Zero-energy scattering off a soft barrier

(a) In three dimensions H = −∇² + V (ħ²/2m = 1), with V = 40 − 20r for r < 1 and V = 0 beyond. The regular zero-energy solution with ℓ = 0 has the radial part 1 − a/r outside. Enclose a.
(b) As in (a), with V = 40 − 20r³ in place of 40 − 20r.

Bounds are rounded outwards (lower ones down, upper ones up). Gaps and percentages come from the rounded numbers as printed.

(a) Write that part as f. Then f + Kf = 1, where K takes each rⁿ in Vf to (n + 3 − rⁿ⁺²)/((n + 2)(n + 3)). K is positive for the product (f, g) = ∫Vfg r²dr, and a = (1, (1 + K)⁻¹1). The Born terms are mₖ = (1, Kᵏ1).

m₀ = (1, 1) = 40/3 − 5 = 25/3. As K ≥ 0, a ≤ 25/3 < 8.334.

K1 = 40/3 − 20r²/3 + 5r³/3, so m₁ = (1, K1) = 1600/9 − 200/3 − 160/3 + 100/3 − 100/21 = 5440/63. Schwinger's a ≥ 2(1, g) − (g, (1 + K)g) with constant g gives a ≥ m₀²/(m₀ + m₁) = (25/3)²/(5965/63) = 875/1193 > 0.733.

m₂ = (K1, K1) = 64000/27 − 8000/9 − 12800/9 + 8000/9 + 8000/63 − 2000/9 + 5000/81 − 50/9 = 515450/567. The same step on m₀ − a = (1, K(1 + K)⁻¹1) gives a ≤ m₀ − m₁²/(m₁ + m₂) = 25/3 − (5440/63)²/(80630/81) < 0.843.

So 0.733 ≤ a ≤ 0.843, a gap of 14% of a itself. Numerically (uncertified) a ≈ 0.7870. On the same scale the lower bound misses it by 6.9%, and the upper bounds 8.334 and 0.843 by 959% and 7.1%. The partial sums of the Born series Σ(−1)ᵏmₖ are 8.33, −78.0 and 831, and it diverges, since its terms have begun to grow.

(b) m₀ = (1, 1) = 40/3 − 10/3 = 10. As K ≥ 0, a ≤ 10.

K1 = 16 − 20r²/3 + 2r⁵/3, so m₁ = (1, K1) = 640/3 − 160/3 − 160/3 + 20 − 40/33 = 1380/11. Schwinger's a ≥ 2(1, g) − (g, (1 + K)g) with constant g gives a ≥ m₀²/(m₀ + m₁) = 10²/(1490/11) = 110/149 > 0.738.

m₂ = (K1, K1) = 10240/3 − 5120/3 − 2560/3 + 16000/63 + 640 − 1120/9 − 1280/33 + 1760/117 − 5/9 = 1600155/1001. The same step on m₀ − a = (1, K(1 + K)⁻¹1) gives a ≤ m₀ − m₁²/(m₁ + m₂) = 10 − (1380/11)²/(156885/91) < 0.871.

So 0.738 ≤ a ≤ 0.871, a gap of 17% of a itself. Numerically (uncertified) a ≈ 0.7989. On the same scale the lower bound misses it by 7.6%, and the upper bounds 10.000 and 0.871 by 1152% and 9.0%. The partial sums of the Born series Σ(−1)ᵏmₖ are 10.0, −115 and 1483, and it diverges, since its terms have begun to grow.